Free energy of the repulsive lattice gas on the bow-tie lattice

The infinite bow-tie lattice has sites A and B in each cell (x,y). The bonds are A–A(1,0), A–B, A–B(−1,0), A–B(0,−1), A–B(−1,−1) and their translates, where a bare letter means cell 0. Each site holds n = 0 or 1 particles. The Boltzmann weight has a factor (1/8)^(nᵢnⱼ) for each bond. Z sums these weights on a box of N sites with free boundaries. Bound p = lim (ln Z)/N, which is −βf per site.

Bounds are rounded outwards (lower ones down, upper ones up). Gaps and percentages come from the printed numbers.

Give the states 0, 1 independent probabilities (41/42, 1/42) on A; (6/11, 5/11) on B. By Gibbs–Bogoliubov, p is at least any state's entropy plus its mean log weight, here 0.40076 + 0.02193 ln(1/8), so p ≥ 0.3551.

Order the sites by y, then x, then letter, and write the weight as a product of one factor W per site, which depends on that site and on a few earlier ones, its shield. Summing over the last site turns its W into a number R(shield), and so on backwards, so each site multiplies Z by between min R and max R. Moving a positive factor from some sites in one W to their translates in another leaves p unchanged, and can make R more even. Each site is numbered 0, and its shield 1, 2, … is the first k of its list, but always includes those before the semicolon, with which it interacts.
A: B(−1,0), A(−1,0), B(0,−1), B(−1,−1); B(1,−1), B(2,−1), B(3,−1), B(−2,0), B(4,−1), B(−3,0), B(5,−1)
B: A; B(−1,0), B(1,−1), B(0,−1), B(2,−1), B(−2,0), B(3,−1), B(−3,0), B(4,−1), B(−4,0), B(5,−1)

With nothing moved, only the sites that interact with site 0 matter.
A: W = (1/8)^(n₀n₁ + n₀n₂ + n₀n₃ + n₀n₄), so R(0000) = 2 = 2.000, R(0001) = R(0010) = R(0100) = R(1000) = 1 + 0.125 = 1.125, R(0111) = R(1011) = R(1101) = R(1110) = 1 + 0.002 = 1.002, R(1111) = 1 + 0.0002 ≈ 1.000, and otherwise R = 1.016.
B: W = (1/8)^(n₀n₁), so R(0) = 2, R(1) = 1 + 1/8 = 9/8.
Hence, rounding outwards, 1.000 × 9/8 ≤ e^(2p) ≤ 2.000 × 2, and 0.058 ≤ p ≤ 0.694.

At k = 1, move factors from 2 of A to 0 of A; 1 of A to 0 of B; 3 of A to 0 of B; 4 of A to 0 of B; 1 of B to 0 of A and 2,4 of A to 0,3 of A.
A: W = (1/8)^(n₀n₁ + n₀n₂ + n₀n₃ + n₀n₄) · (5/6)^(n₀ − n₂) · (17/15)^(n₀n₃ + n₁ − n₂n₄ + n₄) · (9/8)^n₃ · (7/11)^n₀, so R(0000) = 1.530, R(0001) = R(1000) = 1.133 + 0.075 = 1.208, R(0010) = 1.210, R(0011) = R(1010) = 1.287, R(0100) = 1.280, R(0101) = 1.210, R(0110) = 1.363, R(0111) = 1.352, R(1001) = 1.295, R(1011) = 1.447, R(1100) = 1.371, R(1101) = 1.361, R(1110) = 1.530 + 0.002 = 1.532, R(1111) = 1.530.
B: W = (1/8)^(n₀n₁) · (15/17)^(2n₀) · (8/9)^n₀ · (11/7)^n₁, so R(0) = 1 + 0.692 = 1.692, R(1) = 1.571 + 0.136 = 1.707.
Hence, rounding outwards, 1.208 × 1.692 ≤ e^(2p) ≤ 1.532 × 1.708, and 0.357 ≤ p ≤ 0.481.

Next, arbitrary moved factors are optimized for each side separately, the lower one by a local search. The upper bound is then the Markov entropy decomposition, which replaces the entropy per site by that of a site given its shield. Gaps are relative to Δ = p + 0.6065, the gain over uniformly random states, which is 1.01 at the midpoint of the best bounds.
k | shield states | p ≥ | p ≤ | gap/Δ | time
1 | 18 | 0.367 | 0.452 | 8.4% | 0.2 s
2 | 20 | 0.373 | 0.445 | 7.1% | 0.2 s
3 | 24 | 0.385 | 0.434 | 4.9% | 0.2 s
4 | 32 | 0.398 | 0.413 | 1.5% | 0.2 s
5 | 64 | 0.4000 | 0.4044 | 0.44% | 0.2 s
7 | 256 | 0.4021 | 0.4033 | 0.12% | 0.4 s
9 | 1,024 | 0.40216 | 0.40262 | 0.046% | 3 s
11 | 4,096 | 0.402554 | 0.402578 | 0.0024% | 59 s

Adding B(0,−1) for B at k = 4 divides the gap by 3.3, while adding B(−1,0) for B at k = 2 removes 15% of it. The Bethe approximation, 0.4073, lies 0.47% of Δ above the best upper bound. At k = 7, the upper bound is 0.694 with nothing moved, 0.4916 with one-site factors, 0.4138 with pairs, 0.4039 with triples and 0.4033 with four-site factors, as with all factors.

The local distribution that attains the k = 11 upper bound has, uncertified, ⟨nᵢnⱼ⟩ = 0.008 and ⟨nᵢ⟩ = 0.230, against 0.009 and 0.239 in the product state. With an added weight w^(nᵢ) for each site, the bounds on p are these.
w | product state ≥ | k = 7 ≥ | k = 7 ≤
4/5 | 0.305 | 0.35331 | 0.35426
7/8 | 0.324 | 0.3723 | 0.3734
10/11 | 0.332 | 0.3807 | 0.3818
1 | 0.355 | 0.4021 | 0.4033
11/10 | 0.378 | 0.4244 | 0.4257
8/7 | 0.388 | 0.4336 | 0.4349
5/4 | 0.412 | 0.4558 | 0.4571